Anticommuting sets for a compass model on an infinite decorated chain of three sites per cell

Each site has a spin ½ with Pauli matrices X, Y, Z, and a string is a product of these. H is the sum of h over all shifts of the site numbers by multiples of 3. Enclose the ground-state energy per cell, e₀, for
  (a) h = Y₁Y₃ + Z₁Z₄ + X₁X₅ + 4Z₂Z₃ + Y₂Y₅
  (b) h = −4Z₁Z₃ − Y₁Y₄ − X₁X₅ − 4Y₂Y₃ − 4Z₂Z₅

Bounds are rounded outwards (lower ones down, upper ones up). Percentages come from the rounded numbers as printed.

(a) Giving each term its own lowest eigenvalue, e₀ ≥ −8. After averaging the state over shifts, a string and its shifts have the same mean. These terms anticommute:
  Y₁Y₃ with Z₁Z₄, X₁X₅, Z₂Z₃
  Z₁Z₄ with X₁X₅, Y₄Y₆, X₄X₈
  X₁X₅ with Y₂Y₅, Z₅Z₆, Y₅Y₈
  Z₂Z₃ with Y₂Y₅
  Y₂Y₅ with Z₅Z₆
A sum Σ aP of mutually anticommuting strings squares to Σ a², so it is at least −√(Σ a²). Splitting the terms into such groups,
  Y₁Y₃ + Z₁Z₄ ≥ −√(1 + 1) = −√2
  X₁X₅ + Y₂Y₅ + 4Z₅Z₆ ≥ −√(1 + 1 + 16) = −3√2
and e₀ ≥ −4√2 ≥ −5.6569.

Putting a = ⟨P⟩ gives Σ⟨P⟩² ≤ 1 on any such set. These inequalities can be added with weights, even where the sets overlap. The weighted sets
  1 × {Y₁Y₃, Z₂Z₃}
  1 × {Y₁Y₃, Z₁Z₄, X₁X₅}
  3 × {X₁X₅, Y₂Y₅, Z₅Z₆}
add up to 2⟨Y₁Y₃⟩² + ⟨Z₁Z₄⟩² + 4⟨X₁X₅⟩² + 4⟨Z₂Z₃⟩² + 3⟨Y₂Y₅⟩² ≤ 5. By Cauchy–Schwarz, with each squared coupling divided by its coefficient in that sum,
  ⟨h⟩² ≤ 5·(1/2 + 1 + 1/4 + 16/4 + 1/3) = 365/12,
so e₀ ≥ −5.5152.

For an upper bound, start from the uniform mixture with Z₂Z₃ = Z₁Z₄ = −1, repeated every three sites. With c = cos θ and s = sin θ, U = exp(iθG/2) has U†PU = cP + i·sPG if P anticommutes with G. Apply U, with all its repeats, in turn for
  G = X₁Y₅Z₆, c₁ = 40/41, s₁ = −9/41
  G = Y₁Z₂X₃, c₂ = 40/41, s₂ = 9/41
Only products of the fixed strings have nonzero means in the starting state, so ⟨Y₁Y₃⟩ = −c₁s₂ = −360/1681, ⟨Z₁Z₄⟩ = −c₁²c₂² = −2560000/2825761, ⟨X₁X₅⟩ = s₁c₂² = −14400/68921, ⟨Z₂Z₃⟩ = −c₁c₂ = −1600/1681, ⟨Y₂Y₅⟩ = 0. This gives ⟨h⟩ = −360/1681 − 2560000/2825761 − 14400/68921 + 4·(−1600/1681) ≤ −5.1363.

Hence −5.5152 ≤ e₀ ≤ −5.1363, a gap of 7.4% of the trial energy's depth below the spectrum's mean (at 0). A ring of 12 sites gives −5.257 (uncertified).

(b) Term by term, e₀ ≥ −14. These terms anticommute:
  Z₁Z₃ with Y₁Y₄, X₁X₅, Y₂Y₃
  Y₁Y₄ with X₁X₅, Z₄Z₆, X₄X₈
  X₁X₅ with Z₂Z₅, Y₅Y₆, Z₅Z₈
  Y₂Y₃ with Z₂Z₅
  Z₂Z₅ with Y₅Y₆
Grouping the terms,
  −4Z₁Z₃ − Y₁Y₄ ≥ −√(16 + 1) = −√17
  −X₁X₅ − 4Z₂Z₅ − 4Y₅Y₆ ≥ −√(1 + 16 + 16) = −√33
and e₀ ≥ −√17 − √33 ≥ −9.8677.

The weighted sets
  3 × {Z₁Z₃, Y₂Y₃}
  2 × {Z₁Z₃, Y₁Y₄, X₁X₅}
  5 × {X₁X₅, Z₂Z₅, Y₅Y₆}
add up to 5⟨Z₁Z₃⟩² + 2⟨Y₁Y₄⟩² + 7⟨X₁X₅⟩² + 8⟨Y₂Y₃⟩² + 5⟨Z₂Z₅⟩² ≤ 10. By Cauchy–Schwarz,
  ⟨h⟩² ≤ 10·(16/5 + 1/2 + 1/7 + 16/8 + 16/5) = 633/7,
so e₀ ≥ −9.5094.

For an upper bound, take these blocks side by side (unnormalized, with Z = 1 on ↑), repeated every three sites:
  |↑⟩ on site 1, with ⟨X₁⟩ = ⟨Y₁⟩ = 0, ⟨Z₁⟩ = 1
  |↑↓⟩ + 6|↓↑⟩ on sites 2 and 3, with ⟨X₂⟩ = 0, ⟨Z₂⟩ = −35/37, ⟨Z₃⟩ = 35/37, ⟨Y₂Y₃⟩ = 12/37
A term's mean is the product of its parts' means in the blocks. This gives ⟨h⟩ = −4·(35/37) − 4·(12/37) − 4·(−35/37)·(−35/37) ≤ −8.6603.

Hence −9.5094 ≤ e₀ ≤ −8.6603, a gap of 9.8% of the trial energy's depth below the spectrum's mean (at 0). A ring of 12 sites gives −8.822.